A particle in a convex hexagon

The vertices are A(0, 0), B(3, 0), C(9, 1), D(9, 6), E(6, 8) and F(0, 7). Bound the lowest eigenvalue λ of the continuum −∇² with hard walls.

Bounds are rounded outwards (lower ones down, upper ones up), and mean energies are rounded up. Gaps and errors come from the printed bounds.

Each side has a linear function d that vanishes on it, and a point's distance from it is d/|∇d|.

side | function | length | value at (4, 4) | length/distance
AB | d₁ = y | 3 | 4 | 3/4
BC | d₂ = 6y + 3 − x | √37 | 23 | 37/23
CD | d₃ = 9 − x | 5 | 5 | 1
DE | d₄ = 36 − 2x − 3y | √13 | 16 | 13/16
EF | d₅ = x + 42 − 6y | √37 | 22 | 37/22
FA | d₆ = x | 7 | 4 | 7/4

The area is S = 63, the perimeter P = 30.771, and the last column adds up to Q = 7.6030. As d₂ + d₅ = 45, the inradius is R ≤ 45/(√37 + √37) ≤ 3.699. With j = 2.4048255… the first zero of J₀, the classical inequalities for convex regions give:

name | inequality | bound
Hersch | λ ≥ (π/2R)² | 0.1803
Makai | λ ≥ (πP/4S)² | 0.1471
Faber–Krahn | λ ≥ πj²/S | 0.2883
Pólya–Szegő | λ ≤ j²Q/2S | 0.3490
Pólya | λ ≤ (πP/2S)² | 0.5887

Next, |∇ψ|² = (∂yψ)² + (∂xψ)². The longest chords in these directions are (15/2)×(0, 1) (between E and (6, 1/2)) and 9×(1, 0) (between D and (0, 6)). On a chord t×v, the squared derivative along v costs at least π²/t², so λ ≥ π²(4/225 + 1/81) ≥ 0.2973.

Barta's bound is the infimum of −∇²φ/φ for a positive φ. With φ = d₁^0.1 d₂^0.9 d₃^0.8 d₄^0.3 d₅^0.8 d₆^0.9 that ratio is

0.09/d₁² + 3.33/d₂² + 0.16/d₃² + 2.73/d₄² + 5.92/d₅² + 0.09/d₆² − 1.08/(d₁d₂) + 0.18/(d₁d₄) + 0.96/(d₁d₅) − 1.44/(d₂d₃) + 8.64/(d₂d₄) + 53.28/(d₂d₅) + 1.62/(d₂d₆) − 0.96/(d₃d₄) + 1.28/(d₃d₅) + 1.44/(d₃d₆) − 7.68/(d₄d₅) + 1.08/(d₄d₆) − 1.44/(d₅d₆).

Exact Bernstein coefficients on 14 triangles show it to be at least 0.23. At (4.6, 4.1), where d = (4.1, 23, 4.4, 14.5, 22, 4.6), it is 0.2311. This bound is below Faber–Krahn's.

Crouzeix–Raviart elements prove λ₂ ≥ 0.684, so Temple's bound is mean − variance/(0.684 − mean). The trial states are d₁d₂d₃d₄d₅d₆ times a polynomial. The mean energy and variance below belong to the polynomial that is best for Temple, and Rayleigh's upper bound has its own.

degree | terms | mean | variance | Temple | Rayleigh | gap/Rayleigh | time
0 | 1 | 0.3466 | 0.0567 | 0.1785 | 0.3466 | 48% | 6 ms
1 | 3 | 0.3457 | 0.04683 | 0.2072 | 0.3266 | 37% | 8 ms
2 | 6 | 0.3561 | 0.04762 | 0.2108 | 0.3187 | 34% | 9 ms
4 | 15 | 0.3515 | 0.04078 | 0.2288 | 0.3134 | 27% | 20 ms
6 | 28 | 0.3370 | 0.03203 | 0.2446 | 0.3118 | 22% | 20 ms
8 | 45 | 0.33614 | 0.02705 | 0.2583 | 0.31113 | 17% | 40 ms

Lehmann–Goerisch with 691 quintic finite-element functions gives 0.3105375 ≤ λ ≤ 0.3105378. Measured from the latter, Temple's error at degree 8 is about 88 times Rayleigh's. At B, with 170.5°, ψ grows as r^1.06, but these polynomials as r².